Ground-state bootstrap of two coupled Kerr oscillators with two-photon driving

Bosonic modes a and b have, with no cut-off on the number of quanta,
  H = a†²a² − a†a + (a†² + a²) + b†²b² − 2(a†b† + ab).
Bound its lowest eigenvalue E₀ on both sides.

Bounds, including derived ones, are rounded outwards (lower ones down, upper ones up). Widths and growth factors come from the printed numbers, and keep two significant digits.

Means are taken in a ground state, averaged over (a, b) → (−a, −b) and complex conjugation, so they are real. The equations of motion are
  [a, H] = 2a†a² + 2a† − a − 2b†
  [b, H] = 2b†b² − 2a†
Stationarity, ⟨[O, H]⟩ = 0, gives
  O = a²: 4⟨a†a³⟩ + 4⟨a†a⟩ − 4⟨b†a⟩ + 2 = 0
  O = a†b: −2⟨a†b†a²⟩ + 2⟨b†²ab⟩ − 2⟨a²⟩ − 2⟨ab⟩ + ⟨b†a⟩ + 2⟨b²⟩ = 0
  O = ab: 2⟨a†a²b⟩ + 2⟨b†ab²⟩ − 2⟨a†a⟩ − ⟨ab⟩ + 2⟨b†a⟩ − 2⟨b†b⟩ − 2 = 0
  O = b²: 4⟨b†b³⟩ − 4⟨b†a⟩ + 2⟨b²⟩ = 0
No operator lowers the ground energy, so ⟨O†[H, O]⟩ ≥ 0:
  O = a: −2⟨a†²a²⟩ − 2⟨a²⟩ + ⟨a†a⟩ + 2⟨ab⟩ ≥ 0
  O = a†: 2⟨a†²a²⟩ + 2⟨a²⟩ + 3⟨a†a⟩ − 2⟨ab⟩ − 1 ≥ 0
  O = b: −2⟨b†²b²⟩ + 2⟨ab⟩ ≥ 0
  O = b†: 2⟨b†²b²⟩ − 2⟨ab⟩ + 4⟨b†b⟩ ≥ 0
  O = a†a: −4⟨a²⟩ + 2⟨ab⟩ ≥ 0
  O = a†b: 2⟨a†²b†a²b⟩ − 2⟨a†b†²ab²⟩ + 2⟨a†a²b⟩ + 2⟨b†a²b⟩ + 3⟨a†b†ab⟩ − 2⟨b†ab²⟩ − 2⟨b†²b²⟩ + 4⟨ab⟩ − ⟨b†b⟩ ≥ 0

For a short certificate, H equals −8.64 + v†Gv, where the positive pivots of G's Gaussian elimination show that it is a sum of squares:
  v = (ab, a², b†b, b†a, a†b, a†a, 1), G = [0.532, −0.127, 0, 0, 0.0639, 0.281, −2; −0.127, 0.557, −0.0639, −0.281, 0, 0, 1; 0, −0.0639, 1, 0.218, −0.218, −0.442, −0.568; 0, −0.281, 0.218, 0.216, 0, −0.078, −0.335; 0.0639, 0, −0.218, 0, 0.136, 0.205, −0.088; 0.281, 0, −0.442, −0.078, 0.205, 0.443, −0.8295; −2, 1, −0.568, −0.335, −0.088, −0.8295, 8.64], pivots ≈ 0.53, 0.53, 0.99, 0.032, 0.0082, 0.014, 0.067
So E₀ ≥ −8.64.

By themselves, squares O†O with O above degree 2 add nothing, since their leading terms can't cancel. They count in the rows that impose both ⟨O†O⟩ ≥ 0 and ⟨O†[H, O]⟩ ≥ 0. The table has the least and greatest ⟨H⟩ that the constraints allow, for all O up to a degree, from exactly checked semidefinite duals. The width between them is relative to 1.09, the best upper bound's gain over the best coherent state, whose energy is about −6.839.

constraints | free moments | lower | upper | width | seconds
squares only | 25 | −8.010 | none | — | 0.04
both, degree 2 | 35 | −8.005 | −3.836 | 3.8 | 0.1
both, degree 3 | 76 | −7.969 | −7.706 | 0.24 | 0.7
both, degree 4 | 138 | −7.92801 | −7.911 | 0.016 | 6
both, degree 5 | 225 | −7.92747025 | −7.9261 | 0.0013 | 64

A trial state with 30 oscillator states a mode gives E₀ ≤ −7.92747024. With constraints left out at degree 4, each bound's distance from the opposite end of the best interval, [−7.92747025, −7.92747024], grows by the factor in brackets:

restriction | lower | upper
O above degree 2 only annihilates | −7.985 (×110) | −7.204 (×44)
O above degree 2 has at most one creation operator | −7.940 (×23) | −7.823 (×6.3)
no O above degree 2 mixes modes | −7.961 (×62) | −6.906 (×62)
⟨O†[H, O]⟩ ≥ 0 only to degree 3, stationarity kept | −7.92801 (×1.0) | −7.910 (×1.1)
⟨O†O⟩ only to degree 3 | −7.938 (×20) | −7.889 (×2.3)

With ⟨H⟩ at most the trial state's energy, the constraints bound other means, beside uncertified values.

mean of | certified at degree 4 | an optimum with squares only
a†a | [2.3805, 2.3833] | 2.43
b†b | [1.5551, 1.5579] | 1.55
a†²a² | [4.9541, 4.9614] | 4.98
a†² + a² | [−4.1339, −4.1311] | −4.11
a†b + b†a | [−3.2620, −3.2586] | −3.22
a†b† + ab | [4.02624, 4.02695] | 4.03
a†b†ab | [4.1809, 4.1825] | 4.23

The best coherent state, rounded to a = 1.5i and b = −1.1i, gives E₀ ≤ −6.823. The ratio ⟨a†²a²⟩/⟨a†a⟩² is in [0.8721, 0.8756], so the number distribution is narrower than Poisson's. The covariance of a†a and b†b is positive, in [0.467, 0.481].